The vertical singlet–triplet gap of benzothiophene, by partitioning

Benzothiophene, C₈H₆S, has the SMILES c1ccc2sccc2c1, whose order numbers its heavy atoms. It is held planar, with these (y, z) in Å: C1 (0.50, −2.00), C2 (−0.90, −1.98), C3 (−1.60, −0.78), C4 (−0.89, 0.42), S5 (−1.50, 2.02), C6 (0.07, 2.69), C7 (1.06, 1.76), C8 (0.53, 0.42), C9 (1.22, −0.81). Hydrogens lie on the outer bisectors, with C–H = 1.09 Å. Ĥ is the Coulomb Hamiltonian of 8 of its 10 valence π electrons (62 electrons in all are frozen) in 8 orbitals: π₂² π₃² π₄² π₅² of Hartree–Fock (RHF) in 6-31G, and the 4 virtual π combinations closest to the STO-3G space. Its rounded integrals define a finite-basis problem, not the continuum one. Energies are in mEh, with totals counted from E(RHF) = −703.791 Eh. The Fock levels are π₂ −459, π₃ −390 (19% each on C7 and S5), π₄ −320 (22% each on C1 and C4), π₅ −297, π₆ 184 (25% on C6), π₇ 227 (29% each on C1 and C4), π₈ 313 (33% on C7) and π₉ 461 (21% on C8). Percentages are uncertified weights of orbitals on atoms and, below, of vectors in excitations i → a of the RHF determinant (only the largest are listed). The active orbitals are then relaxed to minimize the mean energy of the two states below (CASSCF), and keep their names.

Bound G = E(triplet) − E(singlet) between the lowest states of each spin in these orbitals (labels in Cs), from growing sets of perturbatively selected configurations. Bounds are rounded outwards. Widths are taken from the printed bounds; other table entries, intermediate steps and diagnostics use unrounded values.

As an exception, the bounds on G come from the printed bounds on the two energies. The Ritz bound U is rounded up.

Each set starts from the heaviest configuration in its spin's lowest state, as found by an untimed diagonalization. The kept configurations give a Ritz bound U, with residual r. Replacing Ĥ's block among the others by anything smaller gives a lower bound, as a small Schur complement. Two choices are a flat floor q, and a scaled diagonal U + κ(D − U), with D each configuration's mean energy. The best q and κ are found from that whole block, and proved by Cholesky factorizations. For small r, the scaled bound is usually about U − e₂/κ, where e₂ = Σr²/(D − U) is the second-order correction.

The singlet (1764 ¹A′ states) starts from RHF's occupations. Its largest second-order terms are 8.11 (π₄ π₅ → π₆ π₇), 5.01 (π₃ π₅ → π₆ π₈) and 5.01 (π₄² → π₇²). With a residual norm of 230.22 and q = 113, the flat bound is 57.20 − √(55.80² + 230.22²) ≈ −179.7.
kept | ms | U | ‖r‖ | q | flat bound | e₂ | κ | scaled bound | state that limits κ
1 | 1500 | 1.4 | 230 | 113 | −179.7 | 73.1 | 0.25 | −153.8 | 23% π₄ → π₆
7 | 1500 | −20.4 | 202 | 116 | −168.5 | 48.8 | 0.28 | −137.9 | 22% π₄ → π₆
28 | 1800 | −43.8 | 160 | 120 | −152.2 | 27.3 | 0.32 | −117.4 | 21% π₄ → π₆
107 | 1400 | −69.8 | 91.3 | 161 | −114.9 | 6.33 | 0.45 | −86.0 | 17% π₅ → π₇
312 | 1500 | −74.8 | 58.7 | 224 | −92.1 | 2.18 | 0.57 | −79.1 | 2.5% π₄ π₅² → π₆ π₇²
794 | 2900 | −76.95 | 25.9 | 324 | −79.03 | 0.382 | 0.67 | −77.57 | 2.9% π₃² π₅ → π₇ π₈ π₉
With 312 kept, the scaled bound is 1.7 under the uncertified −77.371, and the flat one 15. Plain U − e₂ is no bound: with 1 kept it gives −71.7, above that −77.371.

The triplet (2352 ³A′ states) starts from π₅ → π₆. Left outside is a state that is 39% π₄ → π₇, too low for a useful κ. With a residual norm of 227.58 and q = 93, the flat bound is 133.56 − √(40.56² + 227.58²) ≈ −97.7.
kept | ms | U | ‖r‖ | q | flat bound | e₂ | κ | scaled bound | state that limits κ
1 | 2900 | 174.2 | 228 | 93 | −97.7 | – | – | – | 39% π₄ → π₇
8 | 2100 | 142.8 | 218 | 122 | −87.9 | – | – | – | 66% π₄ → π₇
33 | 4800 | 112.5 | 192 | 209 | −46.8 | 45.8 | 0.24 | −10.3 | 23% π₂ → π₇
139 | 4000 | 81.6 | 140 | 250 | −19.5 | 19.5 | 0.40 | 30.8 | 34% π₄ → π₈
401 | 3900 | 65.9 | 91.3 | 298 | 20.4 | 6.72 | 0.55 | 51.9 | 2.8% π₃ π₄² π₅ → π₆ π₇ π₈ π₉
1060 | 6300 | 59.2 | 44.8 | 568 | 54.6 | 1.26 | 0.66 | 57.0 | 2.3% π₂ π₃² π₄ → π₇ π₈ π₉²
With 401 kept, the scaled bound is 5.8 under the uncertified 57.687, and the flat one 37. Plain U − e₂ is no bound: with 33 kept it gives 66.7, above that 57.687. Ignoring the signs outside the kept 401, as Gershgorin's discs do, would cut κ from 0.55 to −1.43.

Row by row, with the better lower bound, G lies in [−99.1, 328.0], [−67.5, 280.7], [33.5, 229.9], [100.6, 167.6], [126.7, 145.0] and [133.95, 136.77]. The last is [3.644, 3.722] eV, with a width of 2.1% of the uncertified |G| = 135.1 mEh. In this space the singlet is lower, as row 3 is the first to show.